Sums of squares for a spin-½ chain with XYY, YYX, YYZ and ZYY terms

Each site n ∈ ℤ has a spin ½, with Pauli matrices Xₙ, Yₙ, Zₙ, and

H = Σₙ [XₙYₙ₊₁Yₙ₊₂ + YₙYₙ₊₁Xₙ₊₂ − YₙYₙ₊₁Zₙ₊₂ − ZₙYₙ₊₁Yₙ₊₂].

Bound the ground-state energy per site, e, by writing H as a constant plus squares.

Bounds are rounded outwards (lower ones down, upper ones up), but values after ≈ are rounded to the nearest. Gaps come from the printed numbers.

Term by term, e ≥ −4. Anticommuting terms do better, with a term shared among its translates where that helps: ((1/3)Y₁Y₂X₃ − (1/3)Y₁Y₂Z₃ + (1/3)Y₂Y₃X₄ − (1/3)Y₂Y₃Z₄ + (1/3)Y₃Y₄X₅ − (1/3)Y₃Y₄Z₅)² = 2/3 and ((1/3)X₁Y₂Y₃ − (1/3)Z₁Y₂Y₃ + (1/3)X₂Y₃Y₄ − (1/3)Z₂Y₃Y₄ + (1/3)X₃Y₄Y₅ − (1/3)Z₃Y₄Y₅)² = 2/3, so e ≥ −√(2/3) − √(2/3) ≥ −1.633.

A square A†A has a nonnegative mean, and a Pauli string's lies in [−1, 1]. Write ≃ for equality once summed over translates.
A = 5 + 2X₁Y₂Y₃ − 2Z₁Y₂Y₃ + 2X₂Y₃Y₄ − 2Z₂Y₃Y₄ + 2X₃Y₄Y₅ − 2Z₃Y₄Y₅ has A†A = 49 + 20X₁Y₂Y₃ − 20Z₁Y₂Y₃ + 20X₂Y₃Y₄ − 20Z₂Y₃Y₄ + 20X₃Y₄Y₅ − 20Z₃Y₄Y₅ ≃ 49 + 60X₁Y₂Y₃ − 60Z₁Y₂Y₃.
B = 5 + 2Y₁Y₂X₃ − 2Y₁Y₂Z₃ + 2Y₂Y₃X₄ − 2Y₂Y₃Z₄ + 2Y₃Y₄X₅ − 2Y₃Y₄Z₅ has B†B = 49 + 20Y₁Y₂X₃ − 20Y₁Y₂Z₃ + 20Y₂Y₃X₄ − 20Y₂Y₃Z₄ + 20Y₃Y₄X₅ − 20Y₃Y₄Z₅ ≃ 49 + 60Y₁Y₂X₃ − 60Y₁Y₂Z₃.
The summand of H is then ≃ (1/60) A†A + (1/60) B†B − 49/30, so e ≥ −49/30 ≈ −1.6333. That does no better than the anticommuting sets.

Matrix-product states of bond dimension χ give e ≤ −1.325 (χ = 2), −1.380 (χ = 4), −1.406 (χ = 8), −1.412 (χ = 16) and −1.413 (χ = 32). From its unrounded means, the best has ⟨A†A⟩ = 6.6 and ⟨B†B⟩ = 6.6. With their weights these contribute 0.110 + 0.110 = 0.220, which up to rounding is its excess over −49/30. The best product state found has −1.089, which puts the correlation energy at about 0.324. Gaps to −1.413 below are fractions of that.

A semidefinite program finds the best squares built from all strings, of limited length, in a window of sites, with leftover terms of H bounded by their size:

most factors | most sites spanned | window | strings | e ≥ | gap | time
1 | 1 | 4 | 13 | −4 | 798% | 0.01 s
1 | 1 | 12 | 37 | −4 | 798% | 0.02 s
2 | 2 | 4 | 40 | −2.00001 | 181% | 0.03 s
2 | 2 | 10 | 112 | −2.00001 | 181% | 0.3 s
2 | 3 | 6 | 100 | −1.734 | 99% | 0.2 s
3 | 3 | 4 | 112 | −2.00001 | 181% | 0.2 s
3 | 3 | 6 | 208 | −1.633 | 68% | 3 s
2 | 3 | 10 | 184 | −1.728 | 97% | 2 s

So −1.633 ≤ e ≤ −1.413. The row (2, 3, 6) falls from −1.734 to −1.996 when the squares may not use Yₙ anywhere, −1.798 without XₙZₙ₊₁, −1.798 without ZₙXₙ₊₁, −1.791 without ZₙZₙ₊₁, −1.776 without YₙZₙ₊₁, −1.776 without YₙXₙ₊₁, −1.776 without XₙYₙ₊₁ and −1.776 without ZₙYₙ₊₁. Other strings, which it uses no more than these, were not tested.

uncertified mean | best row's optimum | trial state
XₙYₙ₊₁Yₙ₊₂ | −0.408 | −0.353
YₙYₙ₊₁Xₙ₊₂ | −0.408 | −0.353
YₙYₙ₊₁Zₙ₊₂ | 0.408 | 0.353
ZₙYₙ₊₁Yₙ₊₂ | 0.408 | 0.353